Is there a bond in the 3dσ state of OHe⁹⁺?

An electron in ℝ³ has H = −½Δ − 8/r_A − 2/r_B in atomic units, with A and B fixed R apart. In ξ = (r_A+r_B)/R and η = (r_B−r_A)/R, the level that becomes 3d in the united atom, 3dσ, has axial angular momentum m = 0, no node in ξ and 2 nodes in η. With its energy E(R), does W = E + 16/R have a well, or dip under its limit at infinite R?

Bounds are rounded outwards (lower ones down, upper ones up), with distances after "good to" rounded up. The percentage and the limit on t come from the printed numbers, and are rounded down.

1sσ, 2pσ and 3dσ never cross, so at large R they end at −32 (n = 1 on A), −8 (n = 2 on A) and −32/9 (n = 3 on A), 3dσ with parabolic numbers n₁ = 0, n₂ = 2. There W ≈ −32/9 + 14/R − 9/(4R²) − 9/(4R³) (uncertified), which repels at long range through the charges 2 and 7 of the fragments.

With E = −2p²/R², 2r_Ar_B(H−E) is the sum of X = −∂(ξ²−1)∂ + p²(ξ²−1) − 10Rξ on ξ > 1 and Y = −∂(1−η²)∂ + p²(1−η²) − 6Rη on |η| < 1. X's lowest eigenvalue α and Y's third β grow with p and cancel at the level, so 3dσ lies above a trial energy exactly when α + β > 0 there. On Laguerre and Legendre series, X and Y are diagonal plus a sum of squares. Dropping the squares beyond a cut gives exact floors under α and β, and zeroing the coefficients beyond it gives ceilings. At R = 3.3, cuts at N Laguerre and L Legendre terms give:
N | L | W ≥ | W ≤ | above −32/9?
2 | 4 | −19.92 | 0.46 | undecided
2 | 6 | −2.38 | 0.30 | yes
2 | 8 | 0.08 | 0.22 | yes
2 | 10 | 0.19 | 0.21 | yes

By the virial theorem the product RE falls as R grows, with slope −⟨−½Δ⟩. So a floor under E at R keeps W ≥ −32/9 inwards as far as (RE + 16)/(−32/9). From R = 30:
E(30) ≥ −3.63, so RW ≥ 30×(−3.63) + 16 = −92.9, good to 26.2.
E(26.2) ≥ −3.64, so RW ≥ 26.2×(−3.64) + 16 = −79.368, good to 22.4.
E(22.4) ≥ −3.65, so RW ≥ 22.4×(−3.65) + 16 = −65.76, good to 18.5.
E(18.5) ≥ −3.68, so RW ≥ 18.5×(−3.68) + 16 = −52.08, good to 14.7.
E(14.7) ≥ −3.71, so RW ≥ 14.7×(−3.71) + 16 = −38.537, good to 10.9.
E(10.9) ≥ −3.76, so RW ≥ 10.9×(−3.76) + 16 = −24.984, good to 7.1.
E(7.1) ≥ −3.89, so RW ≥ 7.1×(−3.89) + 16 = −11.619, good to 3.3.
E(3.3) ≥ −4.65, so RW ≥ 3.3×(−4.65) + 16 = 0.655, which isn't negative.
These 8 steps (70 ms) prove W ≥ −32/9 for all R ≤ 30. They exclude neither a well above −32/9 nor one beyond 30. The 14/R alone would allow steps of 14/(32/9) ≈ 3.94; the first is 3.8, and the shortest but the last 3.8.

At R = 3.3, E ≤ −4.646 lies at least 1.09 under −32/9, which is at least 22.4% of the repulsion 16/3.3. Multiplying both charges by t and dividing R by t multiplies E by t² and the repulsion by t³, so 3dσ would dip under its limit for t < 0.224.